Barta bounds for the odd (0,1) level of charges 4 and 1 in a plane at R = 4

An electron in ℝ² has H = −½Δ − 4/r_A − 1/r_B in atomic units, with A and B fixed 4 apart. With ξ = (r_A+r_B)/4 and η = (r_B−r_A)/4, the odd (0,1) state is y f(ξ)g(η), y being the coordinate across the axis, where f has no node and g has one node. We enclose its energy E without any integral.

Bounds are rounded outwards (lower ones down, upper ones up). Gaps come from the printed bounds.

For E = −(1/8)p², 2r_Ar_B(H−E) acts on fg as the sum of
X = −(ξ²−1)∂² − 3ξ∂ + p²(ξ²−1) − 20ξ and Y = −(1−η²)∂² + 3η∂ + p²(1−η²) − 12η.
X's lowest eigenvalue α and Y's second β grow with p and cancel at this level, so α + β ≥ 0 at some p proves E ≥ −(1/8)p². Barta's inequality, applied between the nodes, keeps them within the ranges of Xf/f and Yg/g for trial functions with the right numbers of nodes. These ratios have poles unless Xf and Yg vanish at the nodes.

From below, take p = 3.61, t = (ξ−1)/(ξ+1) in [0,1), and f = (ξ+1)^(1.28) e^(−3.61ξ)h(t). Then Xf/f has the term (7.22×2.78 − 20)ξ ≥ 0.0716, and the rest is −11.162 − 2.278t − [t(1−t)²h″ + (1.5 − 13.88t − 2.06t²)h′]/h. Put h = exp(∫v dt) with v = 0.16. That makes the rest
−11.402 − 0.083t + 0.381t² − 0.026t³,
whose turning and end values are −11.402 at t = 0, −11.406 at 0.11 and −11.130 at 1. Adding the ξ term's 0.0716, α ≥ −11.34.
Put g = (η−0.79)exp(∫v dη) with v = ℓ + (η−0.79)(0.68 − 0.65η), where ℓ ≈ 3.152 has the least degree that makes Yg vanish at 0.79. Then Yg/g = 13.032 − 12η − 13.032η² − (1−η²)(8.033 + 4.943η − 1.975η² − 1.552η³ + 0.423η⁴) + 3η(2.615 + 1.194η − 0.65η²) − (−6.621 − 7.605η − 1.36η² + 1.3η³), the last bracket coming from differentiating the factor (η−0.79). That is
11.620 − 1.492η + 1.917η² + 3.244η³ − 2.398η⁴ − 1.552η⁵ + 0.423η⁶,
whose turning and end values are 11.361 at η = −1, 12.352 at −0.54, 11.406 at 0.27, 11.948 at 0.85 and 11.762 at 1. So β ≥ 11.36, α + β ≥ 0.02, and E ≥ −(1/8)(3.61)² ≥ −1.630. Here and below, coefficients are shown rounded, but each step and value uses the exact ones.

From above, take p = 3.56, and f = (ξ+1)^(1.308) e^(−3.56ξ)h(t). Then Xf/f has the term (7.12×2.808 − 20)ξ ≤ −0.00704, and the rest is −11.2750 − 2.3649t − [t(1−t)²h″ + (1.5 − 13.624t − 2.116t²)h′]/h. Put h = exp(∫v dt) with v = 0.15. That makes the rest
−11.5000 − 0.3438t + 0.3624t² − 0.0225t³,
whose turning and end values are −11.5000 at t = 0, −11.5841 at 0.50 and −11.5038 at 1. Adding the ξ term's −0.00704, α ≤ −11.507.
Put g = (η−0.786)exp(∫v dη) with v = ℓ + (η−0.786)(0.418 − 0.221η), where ℓ ≈ 3.0847 has the least degree that makes Yg vanish at 0.786. Then Yg/g = 12.6736 − 12η − 12.6736η² − (1−η²)(8.1883 + 2.8197η − 0.8681η² − 0.2615η³ + 0.0488η⁴) + 3η(2.7562 + 0.5917η − 0.221η²) − (−7.0132 − 6.6115η − 0.836η² + 0.442η³)
= 11.4985 + 0.0603η − 1.0061η² + 1.9762η³ − 0.9170η⁴ − 0.2615η⁵ + 0.0488η⁶,
whose turning and end values are 7.8493 at η = −1, 11.4995 at 0.03, 11.4595 at 0.49, 11.4681 at 0.74 and 11.3994 at 1. So β ≤ 11.500, α + β ≤ −0.007, and E ≤ −(1/8)(3.56)² ≤ −1.584.

At p = 3.61, α's floor −11.34 becomes −13.37 without the coefficient 0.16. At p = 3.61, β's floor 11.36 becomes 6.92 with the node 0.79 at 0.74, 6.84 with the node 0.79 at 0.84, 7.70 without the coefficient 0.68 and 7.87 without the coefficient −0.65. Without (ξ+1)^(1.28), Xf/f would fall like −9.17ξ and give no bound.

Tuning p, the nodes and the polynomials in the two exponents, of the listed degrees in t and η, gives these bounds on E. It starts from a fit to the finite-difference results below. The slack is how far the floors lie under α and β at the true p.
degrees | lower | upper | gap/(−E) | slack under α, β | time
0, 1 | −3.05 | −1.52 | 96% | 2, 5 | 40 ms
0, 2 | −1.90 | −1.55 | 22% | 2, 1 | 70 ms
1, 3 | −1.614 | −1.586 | 1.8% | 0.002, 0.2 | 90 ms
1, 4 | −1.5982 | −1.5904 | 0.49% | 0.002, 0.03 | 0.1 s
2, 5 | −1.59547 | −1.59472 | 0.047% | 0.0003, 0.004 | 90 ms
3, 7 | −1.59523 | −1.59491 | 0.020% | <10⁻⁶, 0.001 | 0.1 s
4, 9 | −1.595115 | −1.595098 | 0.0011% | <10⁻⁶, 0.0001 | 0.2 s

Finite differences, uncertified, give E ≈ −1.59510 and α = −β ≈ −11.48, with g vanishing at η ≈ 0.786.